The best order of 5 unequal line charges in a linear harmonic trap

5 classical particles move on the x axis: 1 of kind A (charge q = 1, trap energy 0.5x²), 1 of kind B (charge q = 3, trap energy 1.5x²), 2 of kind C (charge q = 6, trap energy 3x²) and 1 of kind D (charge q = 9, trap energy 4.5x²). A pair at distance r adds −qq′ ln r. Find the order in the ground state, and enclose its energy E₀.

Bounds, including the cost of other orders, are rounded outwards (lower ones down, upper ones up), and the closest rival's energy down and its slack up. Percentages come from the printed bounds.

Clusters first. Write each trap energy as kx²/2. The k total 25, so Lagrange's identity bounds the trap energy below by Σ_pairs kk′r²/50, and each pair can be minimized alone.
pair | number | energy | best r | minimum
AB | 1 | (3/50)r² − 3 ln r | 5 | −3.32831
AC | 2 | (3/25)r² − 6 ln r | 5 | −6.65663
AD | 1 | (9/50)r² − 9 ln r | 5 | −9.98494
BC | 2 | (9/25)r² − 18 ln r | 5 | −19.96988
BD | 1 | (27/50)r² − 27 ln r | 5 | −29.95482
CC | 1 | (18/25)r² − 36 ln r | 5 | −39.93976
CD | 2 | (27/25)r² − 54 ln r | 5 | −59.90965
So E₀ ≥ −256.29. The sum of a triple's three such pair energies has the minimum (certified as below) ACB −28.281 (×2), ADB −41.407 (×1), ACC −50.478 (×1), ADC −73.340 (×2), BCC −72.581 (×1), BDC −101.127 (×2), CDC −144.420 (×1). Each pair lies in 3 triples, and dividing the total by 3 gives E₀ ≥ −238.13. The 5 clusters of 4, divided by 3, give −224.19.

In a fixed order each pair energy is convex in x′ − x, so it lies above its tangent at trial positions, a constant force qq′/r. The particles then decouple. With G the net force on one from the others, minimizing kx²/2 − Gx gives E ≥ E_trial − Σ (kx − G)²/(2k) for that whole order. Take ACDCB at −5.7, −3.6, −0.4, 2.7, 5. For each later particle, a row gives the distance, the pair energy and the force on that particle.
A₁ | 2.1, −4.452, 2.857 | 5.3, −15.009, 1.698 | 8.4, −12.769, 0.714 | 10.7, −7.111, 0.28
C₂ | 3.2, −62.81, 16.875 | 6.3, −66.26, 5.714 | 8.6, −38.732, 2.093
D₃ | 3.1, −61.096, 17.419 | 5.4, −45.533, 5
C₄ | 2.3, −14.992, 7.826
particle | G | kx | slack
A₁ | −5.549 | −5.7 | 0.011
C₂ | −21.825 | −21.6 | 0.0042
D₃ | −3.846 | −3.6 | 0.0034
C₄ | 16.021 | 16.2 | 0.0027
B₅ | 15.199 | 15 | 0.0066
The rows' pair energies sum to −39.341 − 167.802 − 106.629 − 14.992, and the trap adds 115.215. The minimum for ACDCB is therefore in [−213.577, −213.548].

trial for ACDCB | lower | upper | gap/(Σ_pairs qq′)
equal spacing 2.7 from −5.8, matched to the equilibrium | −220.1 | −210.1 | 4.3%
equilibrium rounded to 0.1 | −213.577 | −213.548 | 0.013%
equilibrium rounded to 0.01 | −213.55997 | −213.55913 | 0.00036%
equilibrium rounded to 0.001 | −213.5593844 | −213.5593799 | 1.9×10⁻⁶%
Here Σ_pairs qq′ = 231. Measured from the final upper bound, the cluster bounds leave 18%, 11% and 4.6%.

The closest rival, ACCDB, taken at −5.7, −3.7, −1, 2.1, 4.9, has the unbalanced forces −0.013, 0.463, 0.14, −0.659, 0.37, so it can't go below its energy less its slack, −213.097 − 0.067 = −213.164. Certifying all 30 orders (up to reflection) at their equilibria, in interval arithmetic, took 0.04 s. The table has the lowest 14 and the highest two.
rank | order | spacings | E, at least
1 | ACDCB | 2.04, 3.20, 3.10, 2.33 | −213.5593828
2 | ACCDB | 2.02, 2.68, 3.07, 2.86 | −213.121
3 | ABCDC | 1.38, 2.19, 3.07, 3.29 | −213.065
4 | ABDCC | 1.41, 2.71, 3.06, 2.76 | −212.942
5 | BCDAC | 2.33, 3.10, 2.05, 1.72 | −212.867
6 | BACDC | 1.22, 1.64, 3.07, 3.29 | −212.814
7 | BADCC | 1.26, 2.13, 3.06, 2.76 | −212.725
8 | BCADC | 2.31, 1.59, 1.99, 3.28 | −212.673
9 | ACDBC | 2.04, 3.19, 2.48, 2.16 | −212.615
10 | ADCCB | 2.58, 3.11, 2.59, 2.31 | −212.48
11 | ACBDC | 2.01, 2.09, 2.46, 3.28 | −212.47
12 | BDCAC | 2.86, 3.05, 1.58, 1.66 | −212.35
13 | BDACC | 2.86, 1.99, 1.56, 2.74 | −212.29
14 | CADBC | 1.71, 2.04, 2.47, 2.16 | −211.92
29 | CBACD | 2.09, 1.01, 1.47, 3.13 | −209.88
30 | CCABD | 2.71, 1.47, 1.00, 2.50 | −209.84
The first equilibrium's energy is at most −213.5593827. So −213.5593828 ≤ E₀ ≤ −213.5593827, and the ground state is ACDCB. Any inequivalent order costs at least 0.43 more, about 0.19% of Σ_pairs qq′.